Barta bounds for the 1sσ level of SH¹⁶⁺ at R = 0.1

An electron in ℝ³ has H = −½Δ − 16/r_A − 1/r_B in atomic units, with A and B fixed 0.1 apart. With ξ = (r_A+r_B)/0.1 and η = (r_B−r_A)/0.1, 1sσ is f(ξ)g(η), where f has no node and g has no node. We enclose its energy E without any integral.

Bounds are rounded outwards (lower ones down, upper ones up). Gaps come from the printed bounds.

The atomic ψ = exp(−16r_A) has Hψ/ψ = −128 − 1/r_B, which has no floor. With both cusps, exp(−16r_A − r_B) has Hψ/ψ = −257/2 − 16cos θ, where AB subtends θ at the electron, so −289/2 ≤ E ≤ −225/2.

For E = −200p², 2r_Ar_B(H−E) acts on fg as the sum of
X = −(ξ²−1)∂² − 2ξ∂ + p²(ξ²−1) − 1.7ξ and Y = −(1−η²)∂² + 2η∂ + p²(1−η²) − 1.5η.
X's lowest eigenvalue α and Y's lowest β grow with p and cancel at 1sσ, so α + β ≥ 0 at some p proves E ≥ −200p². By Barta's inequality they lie within the ranges of Xf/f and Yg/g for positive trial functions.

From below, take p = 0.831, t = (ξ−1)/(ξ+1) in [0,1), and f = (ξ+1)^(0.023) e^(−0.831ξ). Then Xf/f has the term (1.662×1.023 − 1.7)ξ ≥ 0.000226, and the rest is −0.0612 − 0.0005t, which runs from −0.0612 at t = 0 to −0.0618 at 1. Adding the ξ term's 0.000226, α ≥ −0.062.
Put g = exp(∫v dη) with v = 0.754 + 0.036η. Then Yg/g = 0.6906 − 1.5η − 0.6906η² − (1−η²)(0.6045 + 0.0543η + 0.0013η²) + 2η(0.754 + 0.036η)
= 0.0860 − 0.0463η − 0.0153η² + 0.0543η³ + 0.0013η⁴,
whose turning and end values are 0.0640 at η = −1, 0.0989 at −0.45, 0.0646 at 0.63 and 0.0800 at 1. So β ≥ 0.064, α + β ≥ 0.002, and E ≥ −200(0.831)² ≥ −138.2. Here and below, coefficients are shown rounded, but each step and value uses the exact ones.

From above, take p = 0.826, and f = (ξ+1)^(0.029) e^(−0.826ξ). Then Xf/f has the term (1.652×1.029 − 1.7)ξ ≤ −0.000092, and the rest is −0.0769 − 0.0008t, which runs from −0.0769 at t = 0 to −0.0777 at 1. Adding the ξ term's −0.000092, α ≤ −0.077.
Put g = exp(∫v dη) with v = 0.769 + 0.018η. Then Yg/g = 0.6823 − 1.5η − 0.6823η² − (1−η²)(0.6094 + 0.0277η + 0.0003η²) + 2η(0.769 + 0.018η)
= 0.0729 + 0.0103η − 0.0372η² + 0.0277η³ + 0.0003η⁴,
whose turning and end values are −0.0020 at η = −1, 0.0737 at 0.17, 0.0715 at 0.72 and 0.0740 at 1. So β ≤ 0.074, α + β ≤ −0.003, and E ≤ −200(0.826)² ≤ −136.45.

At p = 0.831, β's floor 0.064 becomes −1.43 without the coefficient 0.754 and −0.01 without the coefficient 0.036. Without (ξ+1)^(0.023), Xf/f would fall like −0.038ξ and give no bound.

Tuning p and the polynomials in the two exponents, of the listed degrees in t and η, gives these bounds on E. It starts from a fit to the finite-difference results below. The slack is how far the floors lie under α and β at the true p.
degrees | lower | upper | gap/(−E) | slack under α, β | time
0, 0 | −438 | −46 | 286% | 0.0006, 2 | 2 ms
0, 1 | −144.6 | −135.8 | 6.4% | 0.0006, 0.07 | 20 ms
1, 2 | −137.9 | −136.7 | 0.88% | 2×10⁻⁵, 0.01 | 60 ms
1, 3 | −137.17 | −136.98 | 0.14% | 2×10⁻⁵, 0.002 | 60 ms
2, 4 | −137.060 | −137.037 | 0.017% | <10⁻⁶, 0.0002 | 50 ms
3, 6 | −137.047295 | −137.047222 | 5.3×10⁻⁵% | <10⁻⁶, <10⁻⁶ | 70 ms

Finite differences, uncertified, give E ≈ −137.047 and α = −β ≈ −0.07140. At degree 2, the best Yg/g touches its floor at −1.00 (weight 0.15) and 0.64 (weight 0.85), the weights being the Lagrange multipliers of the search for the highest floor. As a distribution these have ⟨η⟩ = 0.39 and ⟨η²⟩ = 0.50, against the true 0.45 and 0.42.